Anticommutation bounds for the Kitaev model in a field on a ring of 8

With Pauli matrices X, Y, Z on 8 sites, H is the sum of
−XᵢXⱼ on i–j = 1–2, 7–8
−YᵢYⱼ on i–j = 1–8, 2–3, 4–5, 6–7
−3ZᵢZⱼ on i–j = 3–4, 5–6
−Zᵢ on every site
Bound its lowest eigenvalue E₀.

Bounds, including those on the stars' eigenvalues, are rounded outwards (lower ones down, upper ones up). Percentages come from the printed bounds.

The 16 terms alone give E₀ ≥ −14×1 − 2×3 = −20. If strings P anticommute in pairs, (Σ cP)² = Σ c². Split H into such groups, and add up their minima:
  −X₁X₂ − Y₂Y₃ − Z₂ ≥ −√3
  −X₇X₈ − Y₁Y₈ − Z₈ ≥ −√3
  −Y₄Y₅ − 3Z₃Z₄ ≥ −√10
  −Y₆Y₇ − 3Z₅Z₆ ≥ −√10
  the 6 terms left, one by one, ≥ −6
So E₀ ≥ −2×√3 − 2×√10 − 6×1 ≥ −15.789.

Halving some terms between two groups does better:
  −0.5X₁X₂ − 0.5Y₁Y₈ − Z₁ ≥ −√1.5
  −0.5X₁X₂ − 0.5Y₂Y₃ − Z₂ ≥ −√1.5
  −0.5X₇X₈ − 0.5Y₁Y₈ − Z₈ ≥ −√1.5
  −0.5X₇X₈ − 0.5Y₆Y₇ − Z₇ ≥ −√1.5
  −0.5Y₂Y₃ − Z₃ ≥ −√1.25
  −0.5Y₄Y₅ − 3Z₃Z₄ ≥ −√9.25
  −0.5Y₄Y₅ − 3Z₅Z₆ ≥ −√9.25
  −0.5Y₆Y₇ − Z₆ ≥ −√1.25
  −Z₄ ≥ −1
  −Z₅ ≥ −1
So E₀ ≥ −4×√1.5 − 2×√1.25 − 2×√9.25 − 2×1 ≥ −15.218.

Or split H into stars, each with the field on a site and half of each of its bonds. Their lowest eigenvalues are at least −1.225 for {1,2,7,8} and −2.55 for {3,4,5,6}, so E₀ ≥ −15.1.

From above, take a stabilizer state with Z₁ = Z₂ = Z₃ = Z₄ = Z₅ = Z₆ = Z₇ = Z₈ = +1. Then Z₃Z₄ = Z₃·Z₄ = +1 and Z₅Z₆ = Z₅·Z₆ = +1. The other 6 terms average 0, as each anticommutes with one of these (X₁X₂ with Z₁, X₇X₈ with Z₇, Y₁Y₈ with Z₁, Y₂Y₃ with Z₂, Y₄Y₅ with Z₄, Y₆Y₇ with Z₆). So E₀ ≤ −2×3 − 8×1 = −14.

Diagonalization certifies −14.91772 ≤ E₀ ≤ −14.91771. Relative to that upper bound, the groups are 2.0% off, the stars 1.2% and the stabilizer state 6.2%. A moment bound minimizes ⟨H⟩ requiring only ⟨O†O⟩ ≥ 0, for O in the span of 1 and:
  the 24 single Paulis (40 moments after symmetry): E₀ ≥ −15.422, 3.4% off
  the 16 terms, knowing only which anticommute (Lovász): E₀ ≥ −15.048, 0.87% off
  the terms, with their true products (60 moments): E₀ ≥ −14.979, 0.41% off
  + all strings on a site or bond (280 moments, 0.1 s): E₀ ≥ −14.91826, 0.0037% off
  + products of touching terms (311 moments, 0.1 s): E₀ ≥ −14.91777, <0.001% off
  + products of any two terms (752 moments, 0.7 s): E₀ ≥ −14.91772, <0.001% off

Uncertified means of each type of term:
term | Lovász | last relaxation | a ground state
XX | 0.421 | 0.404 | 0.404
YY | 0.280 | 0.219 | 0.219
ZZ | 0.971 | 0.974 | 0.974
Z | 0.907 | 0.923 | 0.923